How low can the lattice energy of rigid-ion ThGeO₄ be, over all crystal structures?

Ions are modelled as classical hard spheres with central point charges: Th⁴⁺ of radius 1.05 Å, Ge⁴⁺ of radius 0.5 Å and O²⁻ of radius 1.4 Å. Two ions that don't overlap have the energy Z_i Z_j/r, with r in Å, so the unit is e²/(4πε₀ Å), about 14.4 eV. The radii only define a model, which needn't reproduce a real compound. Bound E₀, the infimum of the Ewald energy per formula unit over all periodic arrangements with the composition ThGeO₄, at any density and with any cell.

Bounds are rounded outwards (lower ones down, upper ones up), and the separate crystals' energies up. Gaps come from the printed bounds, as does the final percentage saved, which is rounded up.

Onsager spreads each charge over its ion's surface. By Newton's theorem no pair energy changes, and the total with the self-energies Z²/(2R) is a nonnegative field energy. So E₀ ≥ −(16/1.05 + 16/0.5 + 16/1.4)/2 ≈ −(15.2381 + 32 + 11.4286)/2 ≥ −29.4. Shells of like sign may overlap, since that only lowers their repulsion. So the cations' shells can grow by δ if the anions' shrink by δ. The best δ solves 16/(1.05 + δ)² + 16/(0.5 + δ)² = 16/(1.4 − δ)², and δ = 0.53 gives E₀ ≥ −(16/1.58 + 16/1.03 + 16/0.87)/2 ≈ −(10.1266 + 15.534 + 18.3908)/2 ≥ −22.03.

The contact distances are Th–Th 2.1, Th–Ge 1.55, Th–O 2.45, Ge–Ge 1, Ge–O 1.9, O–O 2.8, and the radius ratios are 0.75 and 0.36. Each structure type (or its antitype) below has its free parameters tuned within a range and is shrunk until ions touch. Only the nearest shells are listed.
type | O around Th | O around Ge | touching, to 0.5% | volume (Å³) | E, at most
zircon (c/a = 0.91) | 4 at 2.45, 4 at 2.59 | 4 at 1.90, 4 at 3.86 | Th–O, Ge–O, O–O | 101 | −17.267
TlAlF₄ (c/a = 1.71) | 8 at 3.13, 8 at 3.92 | 6 at 1.98, 16 at 4.43 | O–O | 106 | −15.962
The first is I4₁/amd (origin choice 1) with a = 7.630 and c/a = 0.907, Th at (0, 0, 0), Ge at (0, 0, 1/2), O at (0, 0.184, 0.315). Separate crystals, ThO₂ (fluorite type, −8.22658) + GeO₂ (rutile type, −9.61149), give −17.838, which is lower.
The zircon type lies 4.763 above the better smearing bound. No shells overlap in it, so all of that is field energy.

More generally, replace each pair energy by a smooth h_ij(r) that is no larger beyond contact. If the matrix of Fourier transforms ĥ_ij(k) is positive semidefinite, the sum of h over all pairs and self-pairs is a sum of squares over k, so E₀ ≥ −[h_ThTh(0) + h_GeGe(0) + 4h_OO(0)]/2. A semidefinite program takes h_ij as a Gaussian-smoothed pair energy plus a polynomial in r² times a Gaussian, and interval arithmetic verifies it. Its dual is the relaxed optimum, a set of neighbour shells (uncertified, and counted only above 0.02 neighbours) that no crystal need have. Gaps are relative to the best lattice energy found.
method | O touching Th | O touching Ge | h_ThTh(0), h_GeGe(0), h_OO(0) | lower bound | gap | seconds (per Gaussian width)
ionic radii | – | – | 15.238, 32.000, 2.857 | −29.4 | 65% | –
shifted radii | – | – | 10.127, 15.534, 4.598 | −22.03 | 24% | –
degree 3 | 6.73 | 8.69 | 8.068, 11.213, 4.839 | −19.32 | 8.3% | 0.6
degree 7 | 6.48 | 7.61 | 8.0821, 11.2404, 4.5569 | −18.776 | 5.3% | 0.9
degree 15 | 6.65 | 7.39 | 8.088, 11.246, 4.532 | −18.731 | 5.0% | 1.2
degree 23 | 6.66 | 7.39 | 8.0873, 11.2452, 4.5314 | −18.730 | 5.0% | 3.0
So −18.730 ≤ E₀ ≤ −17.838.

nearest shells | relaxed optimum | zircon type
Th around Th | 4.28 at 4.26, 4.36 at 6.49 | 4 at 4.19, 12 at 6.41–6.44
Ge around Th | 6.52 at 3.72, 12 at 5.92 | 2 at 3.46, 4 at 4.19
O around Th | 6.66 at 2.45, 13 at 4.16 | 4 at 2.45, 4 at 2.59
Ge around Ge | 7.82 at 3.19, 1.53 at 3.85 | 4 at 4.19, 12 at 6.41–6.44
O around Ge | 7.39 at 1.90, 18.6 at 3.58 | 4 at 1.90, 4 at 3.86
O around O | 12.1 at 2.80, 11.4 at 4.26 | 2 at 2.81–2.82, 2 at 3.24
Without the hard cores between like charges, the bound falls to −19.74, and the optimum has O–O pairs at 2.29.

So forming ThGeO₄ from the separate crystals above can save at most 5.1% of their lattice energy.